Quantum Max Cut on a graph with 7 vertices and 15 edges

On 7 qubits, hᵢⱼ = (1 − SWAPᵢⱼ)/2 projects on a singlet. Bound the top eigenvalue λ of Σ hᵢⱼ over the 15 edges 1–2, 1–3, 1–4, 1–6, 2–3, 2–4, 2–7, 3–4, 3–5, 4–5, 4–6, 4–7, 5–6, 5–7, 6–7.

Bounds are rounded outwards (lower ones down, upper ones up). Percentages come from the printed bounds, and the share of λ that the matching achieves is rounded down.

Any state's score bounds λ from below. A maximum cut, {1,3,6,7} | {2,4,5}, misses 1–3, 1–6, 2–4, 4–5, 6–7, and scores 10/2 as a product state. Singlets on the matching 1–6, 2–7, 3–5 leave 1/4 on the other edges, and score 3 + 12/4 = 6.

From above, a star of d edges has Σh ≤ (d+1)/2, so the positive parts of 2⟨h⟩ − 1 form a fractional matching. Its dual, yᵢ + yⱼ ≥ 1 with y = 1/2 on every vertex, gives λ ≤ (15 + 3.5)/2 = 9.25.

Squares of Hermitian operators are nonnegative, and expand by h² = h and {hᵢⱼ, hᵢₖ} = (hᵢⱼ + hᵢₖ − hⱼₖ)/2. Images are under the 12 symmetries generated by (1 2)(6 7), (1 3 2)(5 7 6) and (1 6)(2 5)(3 7).
  (2 − (h₁₂ + h₁₃ + h₁₄ + h₁₆))² = 4 − 1.5(h₁₂ + h₁₃ + h₁₄ + h₁₆) − 0.5(h₂₃ + h₂₄ + h₂₆ + h₃₄ + h₃₆ + h₄₆), weight 12, 6 images
  (3 − 2(h₁₄ + h₁₆ + h₄₆))² = 9 − 6(h₁₄ + h₁₆ + h₄₆), weight 1, 3 images
The weighted sum is ≥ 0, with constant 6×12×4 + 3×9 = 315. Dropping non-edges, each coefficient of −h should reach 42:
  1–2, 1–3, 2–3, 5–6, 5–7, 6–7: 2×12×1.5 + 12×0.5 = 42
  1–4, 2–4, 3–4, 4–5, 4–6, 4–7: 12×1.5 + 3×12×0.5 + 6 = 42
  1–6, 2–7, 3–5: 2×12×1.5 + 6 = 42
So λ ≤ 315/42 = 7.5.

Diagonalization certifies 6.80277 ≤ λ ≤ 6.80278. Measured from the lower end, the stars are 36% off and these squares 10%. At level k of a hierarchy, a semidefinite program finds the best sum of squares of degree-k polynomials in Paulis or swaps:
  Pauli level 1 (4 moments): λ ≤ 8.7001, 28% off
  swap level 1 (18 moments): λ ≤ 7.1520, 5.1% off
  Pauli level 2 (18 moments): λ ≤ 7.1408, 5.0% off
  swap level 2 (32 moments, 0.1 s): λ ≤ 6.80278, <0.001% off

Uncertified ⟨h⟩ at swap level 1 (in brackets, the top eigenstate), for one edge of each symmetry class: 0.46 (0.46) on 1–2, 0.37 (0.25) on 1–4, 0.71 (0.85) on 1–6. The relaxation puts 7.869 on the 21 pairs within {1…7}, where a total spin ≥ 1/2 allows (7 − 1)(7 + 3)/8 = 7.5. That constraint alone gives 6.8822, closing 77% of the gap.

Total spin 7/2 scores 0. For each lower total spin S, the top eigenvalue, and its bound from swap level 1 with ⟨hS²⟩ = S(S+1)⟨h⟩ imposed:
  S = 5/2, irrep [6,1], dimension 7 − 1 = 6: 3.5; bound 3.501
  S = 3/2, irrep [5,2], dimension 21 − 7 = 14: 5.5; bound 5.509
  S = 1/2, irrep [4,3], dimension 35 − 21 = 14: x/2 ≈ 6.803, where x² − 20x + 87 = 0; bound 6.874
Only S = 1/2 has a bound reaching λ.

By the printed squares alone, the matching achieves 6/7.5 ≥ 80.0% of λ.